An angle-dependent inverse-square term in two dimensions

(a) In polar coordinates in two dimensions, let K = −∇² + 4r² + V(θ)/r² with V = 2 + (1/20) cos θ − cos 2θ (ħ²/2m = 1). Decide whether K is bounded below, and if so enclose its lowest energy E₀.
(b) As in (a), with V = 2 + (1/10) cos θ − cos 2θ.
(c) As in (a), with V = 2 + cos θ − cos 2θ.

Bounds are rounded outwards (lower ones down, upper ones up). Gaps and percentages come from the rounded numbers as printed.

(a) Let Λ be the lowest level of the angular operator H = −d²/dθ² + V. The radial problem has Λ/r², so by Hardy's inequality K is bounded below if Λ > 0, and not if Λ < 0. The ground state of H has no node, so work among states even in θ. With c = cos θ ∈ [−1, 1], V = −2c² + c/20 + 3.

For real W(θ), integrating ‖ψ′ + Wψ‖² by parts gives H = A†A + U, with A = d/dθ + W and U = V + W′ − W². As A†A ≥ 0, Λ ≥ inf U, and a number lies under U if the difference can be written with no negative term. With W = ac sin θ, U = a²c⁴ + (−a² + 2a − 2)c² + c/20 + 3 − a, and inf U is largest near a = 0.872. For W = (4c/5) sin θ,
  W′ = 8c²/5 − 4/5 and W² = 16c²/25 − 16c⁴/25
  U = 16c⁴/25 − 26c²/25 + c/20 + 11/5
  U − 69/40 = 16c⁴/25 − 26c²/25 + c/20 + 19/40 = (16/25)(c² − 5/6)² + (2/75)(c + 15/16)² + 41/5760 ≥ 0
so Λ ≥ 69/40 = 1.725.

Take ψ = 1 + 2c²/3, so that ψ′ = −(4c/3) sin θ. Averaging over the normalized measure, ⟨cⁿ⁺²⟩/⟨cⁿ⟩ = (n + 1)/(n + 2) and odd moments vanish, so ⟨c²⟩ = 1/2, ⟨c⁴⟩ = 3/8 and ⟨c⁶⟩ = 5/16. Then
  norm = ⟨4c⁴/9 + 4c²/3 + 1⟩ = 1/6 + 2/3 + 1 = 11/6
  kinetic = ⟨−16c⁴/9 + 16c²/9⟩ = −2/3 + 8/9 = 2/9
  potential = ⟨−8c⁶/9 + c⁵/45 − 4c⁴/3 + c³/15 + 2c² + c/20 + 3⟩ = −5/18 − 1/2 + 1 + 3 = 29/9
and Λ ≤ (2/9 + 29/9)/(11/6) = 62/33 < 1.879.

So K is bounded below. Its Friedrichs extension has E₀ = 4(1 + √Λ), which increases with Λ: E₀ ≥ 4(1 + √(69/40)) = 4 + √690/5 > 9.253 and E₀ ≤ 4(1 + √(62/33)) = 4 + 4√2046/33 < 9.483.

So 9.253 ≤ E₀ ≤ 9.483, a gap of 2.4% of E₀ itself. Numerically (uncertified) E₀ ≈ 9.4782. On the same scale the lower bound misses it by 2.4%, and the upper by 0.051%.

(b) With c = cos θ ∈ [−1, 1], V = −2c² + c/10 + 3.

With W = ac sin θ, U = a²c⁴ + (−a² + 2a − 2)c² + c/10 + 3 − a, and inf U is largest near a = 0.883. For W = c sin θ,
  W′ = 2c² − 1 and W² = c² − c⁴
  U = c⁴ − c² + c/10 + 2
  U − 5/3 = c⁴ − c² + c/10 + 1/3 = (c² − 11/20)² + (1/10)(c + 1/2)² + 7/1200 ≥ 0
so Λ ≥ 5/3 > 1.666.

Take ψ = 1 − c/4 + c²/2, so that ψ′ = (1/4 − c) sin θ. Averaging over the normalized measure, ⟨cⁿ⁺²⟩/⟨cⁿ⟩ = (n + 1)/(n + 2) and odd moments vanish, so ⟨c²⟩ = 1/2, ⟨c⁴⟩ = 3/8 and ⟨c⁶⟩ = 5/16. Then
  norm = ⟨c⁴/4 − c³/4 + 17c²/16 − c/2 + 1⟩ = 3/32 + 17/32 + 1 = 13/8
  kinetic = ⟨−c⁴ + c³/2 + 15c²/16 − c/2 + 1/16⟩ = −3/8 + 15/32 + 1/16 = 5/32
  potential = ⟨−c⁶/2 + 21c⁵/40 − 7c⁴/5 + 57c³/160 + 91c²/80 − 7c/5 + 3⟩ = −5/32 − 21/40 + 91/160 + 3 = 231/80
and Λ ≤ (5/32 + 231/80)/(13/8) = 487/260 < 1.874.

So K is bounded below. Its Friedrichs extension has E₀ = 4(1 + √Λ), which increases with Λ: E₀ ≥ 4(1 + √(5/3)) = 4 + 4√15/3 > 9.163 and E₀ ≤ 4(1 + √(487/260)) = 4 + 2√31655/65 < 9.475.

So 9.163 ≤ E₀ ≤ 9.475, a gap of 3.3% of E₀ itself. Numerically (uncertified) E₀ ≈ 9.4670. On the same scale the lower bound misses it by 3.2%, and the upper by 0.085%.

(c) With c = cos θ ∈ [−1, 1], V = −2c² + c + 3.

With W = (bc + a) sin θ, U = b²c⁴ + 2abc³ + (a² − b² + 2b − 2)c² + (−2ab + a + 1)c − a² − b + 3, and inf U is largest near a = −1.02 and b = 0.273. For W = (5c/16 − 1) sin θ,
  W′ = 5c²/8 − c − 5/16 and W² = −25c⁴/256 + 5c³/8 − 231c²/256 − 5c/8 + 1
  U = 25c⁴/256 − 5c³/8 − 121c²/256 + 5c/8 + 27/16
  U − 99/80 = (c + 4/5)²[(1 − c)(175/256 − 25c/256) + 5/256] + 3c²/256 ≥ 0
so Λ ≥ 99/80 > 1.237.

Take ψ = 1 − 3c/2 + c², so that ψ′ = (3/2 − 2c) sin θ. Averaging over the normalized measure, ⟨cⁿ⁺²⟩/⟨cⁿ⟩ = (n + 1)/(n + 2) and odd moments vanish, so ⟨c²⟩ = 1/2, ⟨c⁴⟩ = 3/8 and ⟨c⁶⟩ = 5/16. Then
  norm = ⟨c⁴ − 3c³ + 17c²/4 − 3c + 1⟩ = 3/8 + 17/8 + 1 = 7/2
  kinetic = ⟨−4c⁴ + 6c³ + 7c²/4 − 6c + 9/4⟩ = −3/2 + 7/8 + 9/4 = 13/8
  potential = ⟨−2c⁶ + 7c⁵ − 17c⁴/2 + 5c³/4 + 31c²/4 − 8c + 3⟩ = −5/8 − 51/16 + 31/8 + 3 = 49/16
and Λ ≤ (13/8 + 49/16)/(7/2) = 75/56 < 1.340.

So K is bounded below. Its Friedrichs extension has E₀ = 4(1 + √Λ), which increases with Λ: E₀ ≥ 4(1 + √(99/80)) = 4 + 3√55/5 > 8.449 and E₀ ≤ 4(1 + √(75/56)) = 4 + 5√42/7 < 8.630.

So 8.449 ≤ E₀ ≤ 8.630, a gap of 2.1% of E₀ itself. Numerically (uncertified) E₀ ≈ 8.6018. On the same scale the lower bound misses it by 1.8%, and the upper by 0.33%.